How low can the lattice energy of rigid-ion Be₃N₂ be, over all crystal structures?

Ions are modelled as classical hard spheres with central point charges: Be²⁺ of radius 0.35 Å and N³⁻ of radius 1.45 Å. Two ions that don't overlap have the energy Z_i Z_j/r, with r in Å, so the unit is e²/(4πε₀ Å), about 14.4 eV. The radii only define a model, which needn't reproduce a real compound. Bound E₀, the infimum of the Ewald energy per formula unit over all periodic arrangements with the composition Be₃N₂, at any density and with any cell.

Bounds are rounded outwards (lower ones down, upper ones up). Gaps and the bounds on M come from the printed energy bounds.

Onsager spreads each charge over its ion's surface. By Newton's theorem no pair energy changes, and the total with the self-energies Z²/(2R) is a nonnegative field energy. So E₀ ≥ −(12/0.35 + 18/1.45)/2 ≈ −(34.2857 + 12.4138)/2 ≥ −23.35. Shells of like sign may overlap, since that only lowers their repulsion. So the cations' shells can grow by δ if the anions' shrink by δ. The best δ solves 12/(0.35 + δ)² = 18/(1.45 − δ)², and δ = 0.46 gives E₀ ≥ −(12/0.81 + 18/0.99)/2 ≈ −(14.8148 + 18.1818)/2 ≥ −16.50.

The contact distances are Be–Be 0.7, Be–N 1.8, N–N 2.9, and the radius ratio is 0.24. Each structure type (or its antitype) below has its free parameters tuned within a range and is shrunk until ions touch. Only the nearest shells are listed.
type | N around Be | touching, to 0.5% | volume (Å³) | E, at most
La₂O₃ (c/a = 1.57) | 2.67 at 1.80, 2 at 2.08 | Be–N, N–N | 35.9 | −13.473
corundum (c/a = 2.53) | 2 at 1.80, 2 at 2.00 | Be–N, N–N | 39.9 | −13.256
The first is P-3m1 with a = 2.978 and c/a = 1.569, N at (1/3, 2/3, 0.25), Be at (0, 0, 0) and (1/3, 2/3, 0.636).
The La₂O₃ type lies 3.027 above the better smearing bound. No shells overlap in it, so all of that is field energy.

More generally, replace each pair energy by a smooth h_ij(r) that is no larger beyond contact. If the matrix of Fourier transforms ĥ_ij(k) is positive semidefinite, the sum of h over all pairs and self-pairs is a sum of squares over k, so E₀ ≥ −[3h_BeBe(0) + 2h_NN(0)]/2. A semidefinite program takes h_ij as a Gaussian-smoothed pair energy plus a polynomial in r² times a Gaussian, and interval arithmetic verifies it. Its dual is the relaxed optimum, a set of neighbour shells (uncertified, and counted only above 0.02 neighbours) that no crystal need have. Gaps are relative to the best lattice energy found.
method | N touching Be | h_BeBe(0), h_NN(0) | lower bound | gap | seconds (per Gaussian width)
ionic radii | – | 11.4286, 6.2069 | −23.35 | 73% | –
shifted radii | – | 4.938, 9.091 | −16.50 | 22% | –
degree 3 | 4.99 | 3.7484, 9.0680 | −14.70 | 9.1% | 0.2
degree 7 | 4.29 | 3.6453, 8.7021 | −14.171 | 5.2% | 0.2
degree 15 | 4.26 | 3.632, 8.704 | −14.152 | 5.0% | 0.5
degree 23 | 4.26 | 3.630, 8.707 | −14.152 | 5.0% | 1.0
So −14.152 ≤ E₀ ≤ −13.473.

nearest shells | relaxed optimum | La₂O₃ type
Be around Be | 10.3 at 2.45, 6.4 at 3.20 | 2 at 2.14, 4 at 2.42
N around Be | 4.26 at 1.80, 9.49 at 3.27 | 2.67 at 1.80, 2 at 2.08
N around N | 13.3 at 2.90, 12.7 at 4.61 | 6 at 2.90, 6 at 2.98
Without the hard cores between like charges, the bound falls to −14.74, and the optimum has N–N pairs at 2.54.

Write E = −6M/1.8, so that M is the Madelung constant at the contact distance. The La₂O₃ type has M ≥ 4.041, and no arrangement of these ions has M > 4.246.